Checking a proposed bound for the XXZ model on a tree of five sites

Each site has a spin ½ with Pauli matrices X, Y, Z, and a string is a product of these. A bound on the lowest eigenvalue E₀ is claimed by adding the numbered lines. Is the proof sound, and is the claim true?
  (a) H = −X₁X₂ − Y₁Y₂ − X₂X₃ − Y₂Y₃ − X₂X₄ − Y₂Y₄ − X₄X₅ − Y₄Y₅ + Z₁Z₂ + Z₂Z₃ + Z₂Z₄ + Z₄Z₅
    (1) −X₂X₄ − Y₂Y₄ + Z₂Z₄ ≥ −1, as the strings commute, and their product keeps the three terms from all being negative
    (2) −X₁X₂ + Z₂Z₃ ≥ −√2, as these anticommute
    (3) Z₁Z₂ − Y₂Y₃ ≥ −√2, as these anticommute
    (4) −Y₁Y₂ − X₂X₃ ≥ −√2, as these anticommute
    (5) −X₄X₅ ≥ −1
    (6) Z₄Z₅ ≥ −1
    (7) −Y₄Y₅ ≥ −1
    Claim: E₀ ≥ −4 − 3√2
  (b) H = −2X₁X₂ − 2Y₁Y₂ − 2X₂X₃ − 2Y₂Y₃ − X₂X₄ − Y₂Y₄ − 3X₄X₅ − 3Y₄Y₅ + 3Z₁Z₂ + 3Z₂Z₃ − Z₂Z₄ + Z₄Z₅
    (1) −2X₁X₂ − 2Y₁Y₂ + 3Z₁Z₂ ≥ −3, as one term is frustrated
    (2) −X₂X₄ − Y₂Y₄ − Z₂Z₄ ≥ −1, as one term is frustrated
    (3) −2X₂X₃ ≥ −2
    (4) 3Z₂Z₃ ≥ −3
    (5) −2Y₂Y₃ ≥ −2
    (6) −3X₄X₅ ≥ −3
    (7) Z₄Z₅ ≥ −1
    (8) −3Y₄Y₅ ≥ −3
    Claim: E₀ ≥ −18

Proved bounds are rounded outwards (lower ones down, upper ones up). Percentages come from the rounded numbers as printed.

(a) Line by line:
(1) (−X₂X₄)(−Y₂Y₄) = −Z₂Z₄, so when the first two terms are negative the third is negative too. The least value is −3, not −1.
(2) (−X₁X₂ + Z₂Z₃)² = 2, so the minimum is −√2.
(3) (Z₁Z₂ − Y₂Y₃)² = 2, so the minimum is −√2.
(4) (−Y₁Y₂ − X₂X₃)² = 2, so the minimum is −√2.
(5) (−X₄X₅)² = 1, so the minimum is −1.
(6) (Z₄Z₅)² = 1, so the minimum is −1.
(7) (−Y₄Y₅)² = 1, so the minimum is −1.
The left sides add up to H. With line (1) corrected, the argument proves only E₀ ≥ −3 − √2 − √2 − √2 − 1 − 1 − 1 = −6 − 3√2 ≥ −10.2427, against the claimed −4 − 3√2 ≈ −8.2426.

For an upper bound, start from the uniform mixture with X₁X₂ = X₂X₃ = X₄X₅ = 1, Z₄Z₅ = −1. With c = cos θ and s = sin θ, U = exp(iθG/2) has U†PU = cP + i·sPG if P anticommutes with G. Apply U in turn for
  G = X₁Y₂Z₃, c₁ = 3/5, s₁ = −4/5
  G = Z₁Y₂X₃, c₂ = 21/29, s₂ = −20/29
  G = Z₂Y₄X₅, c₃ = 40/41, s₃ = −9/41
  G = X₂Y₄Z₅, c₄ = 24/25, s₄ = 7/25
Only products of the fixed strings have nonzero means in the starting state, so ⟨X₁X₂⟩ = c₁c₃ = 24/41, ⟨Y₁Y₂⟩ = −c₁s₂c₃c₄ = 2304/5945, ⟨X₂X₃⟩ = c₂c₃ = 840/1189, ⟨Y₂Y₃⟩ = −s₁c₂c₃c₄ = 16128/29725, ⟨X₂X₄⟩ = s₄ = 7/25, ⟨Y₂Y₄⟩ = −s₃s₄ = 63/1025, ⟨X₄X₅⟩ = c₃ = 40/41, ⟨Y₄Y₅⟩ = c₃c₄ = 192/205, ⟨Z₁Z₂⟩ = s₂c₄ = −96/145, ⟨Z₂Z₃⟩ = s₁c₄ = −96/125, ⟨Z₂Z₄⟩ = s₃ = −9/41, ⟨Z₄Z₅⟩ = −c₄ = −24/25. This gives ⟨H⟩ = −24/41 − 2304/5945 − 840/1189 − 16128/29725 − 7/25 − 63/1025 − 40/41 − 192/205 − 96/145 − 96/125 − 9/41 − 24/25 ≤ −7.0852. That does not contradict the claim.

On any set of mutually anticommuting strings P, Σ⟨P⟩² ≤ 1, because the operator Σ⟨P⟩P has the mean Σ⟨P⟩² and squares to that same number. These inequalities can be added with weights. The weighted sets
  3 × {Y₁Y₂, X₂X₄, Z₂Z₃}
  3 × {X₁X₂, Y₂Y₃, Z₂Z₄}
  3 × {X₂X₃, Y₂Y₄, Z₁Z₂}
  2 × {Y₂Y₄, X₄X₅}
  2 × {X₂X₄, Z₄Z₅}
  2 × {Y₄Y₅, Z₂Z₄}
add up to 3⟨X₁X₂⟩² + 3⟨Y₁Y₂⟩² + 3⟨X₂X₃⟩² + 3⟨Y₂Y₃⟩² + 5⟨X₂X₄⟩² + 5⟨Y₂Y₄⟩² + 2⟨X₄X₅⟩² + 2⟨Y₄Y₅⟩² + 3⟨Z₁Z₂⟩² + 3⟨Z₂Z₃⟩² + 5⟨Z₂Z₄⟩² + 2⟨Z₄Z₅⟩² ≤ 15. By Cauchy–Schwarz, with each squared coupling divided by its coefficient in that sum,
  ⟨H⟩² ≤ 15·(1/3 + 1/3 + 1/3 + 1/3 + 1/5 + 1/5 + 1/2 + 1/2 + 1/3 + 1/3 + 1/5 + 1/2) = 123/2,
so E₀ ≥ −√246/2 ≥ −7.8422. The claim is true, though its proof was not sound.

Hence −7.8422 ≤ E₀ ≤ −7.0852, a gap of 11% of the trial energy's depth below the spectrum's mean (at 0). Numerically (uncertified) E₀ ≈ −7.4186, so the lower bound has 56% of the slack.

(b) Line by line:
(1) (−X₁X₂)(−Y₁Y₂) = −Z₁Z₂, so when the first two terms are negative the third is negative too. The least value is −7, not −3.
(2) (−X₂X₄)(−Y₂Y₄) = −Z₂Z₄, so when the first two terms are negative the third is positive. The cheapest term to give up leaves −1.
(3) (−2X₂X₃)² = 4, so the minimum is −2.
(4) (3Z₂Z₃)² = 9, so the minimum is −3.
(5) (−2Y₂Y₃)² = 4, so the minimum is −2.
(6) (−3X₄X₅)² = 9, so the minimum is −3.
(7) (Z₄Z₅)² = 1, so the minimum is −1.
(8) (−3Y₄Y₅)² = 9, so the minimum is −3.
The left sides add up to H. With line (1) corrected, the argument proves only E₀ ≥ −7 − 1 − 2 − 3 − 2 − 3 − 1 − 3 = −22, against the claimed −18.

For an upper bound, take these blocks side by side (unnormalized, with Z = 1 on ↑):
  2|↑↑↓⟩ + 5|↑↓↑⟩ + 2|↓↑↑⟩ on sites 1, 2 and 3, with ⟨X₂⟩ = ⟨Y₂⟩ = 0, ⟨Z₂⟩ = −17/33, ⟨X₁X₂⟩ = ⟨Y₁Y₂⟩ = ⟨X₂X₃⟩ = ⟨Y₂Y₃⟩ = 20/33, ⟨Z₁Z₂⟩ = ⟨Z₂Z₃⟩ = −25/33
  |↑↓⟩ + |↓↑⟩ on sites 4 and 5, with ⟨X₄⟩ = ⟨Y₄⟩ = ⟨Z₄⟩ = 0, ⟨X₄X₅⟩ = ⟨Y₄Y₅⟩ = 1, ⟨Z₄Z₅⟩ = −1
A term's mean is the product of its parts' means in the blocks. This gives ⟨H⟩ = −2·(20/33) − 2·(20/33) − 2·(20/33) − 2·(20/33) − 3 − 3 + 3·(−25/33) + 3·(−25/33) − 1 = −541/33 ≤ −16.3939. That does not contradict the claim.

The weighted sets
  3 × {Y₁Y₂, X₂X₄, Z₂Z₃}
  1 × {Y₂Y₃, X₂X₄, Z₁Z₂}
  2 × {X₁X₂, Y₂Y₃, Z₂Z₄}
  1 × {X₁X₂, Y₂Y₄, Z₂Z₃}
  3 × {X₂X₃, Y₂Y₄, Z₁Z₂}
  1 × {Y₂Y₄, X₄X₅}
  2 × {X₄X₅, Z₂Z₄}
  1 × {X₂X₄, Z₄Z₅}
  3 × {Y₄Y₅, Z₂Z₄}
add up to 3⟨X₁X₂⟩² + 3⟨Y₁Y₂⟩² + 3⟨X₂X₃⟩² + 3⟨Y₂Y₃⟩² + 5⟨X₂X₄⟩² + 5⟨Y₂Y₄⟩² + 3⟨X₄X₅⟩² + 3⟨Y₄Y₅⟩² + 4⟨Z₁Z₂⟩² + 4⟨Z₂Z₃⟩² + 7⟨Z₂Z₄⟩² + ⟨Z₄Z₅⟩² ≤ 17. By Cauchy–Schwarz,
  ⟨H⟩² ≤ 17·(4/3 + 4/3 + 4/3 + 4/3 + 1/5 + 1/5 + 9/3 + 9/3 + 9/4 + 9/4 + 1/7 + 1) = 62033/210,
so E₀ ≥ −17.1871. The claim is true, though its proof was not sound.

Hence −17.1871 ≤ E₀ ≤ −16.3939, a gap of 4.8% of the trial energy's depth below the spectrum's mean (at 0). Numerically E₀ ≈ −16.5387, so the lower bound has 82% of the slack.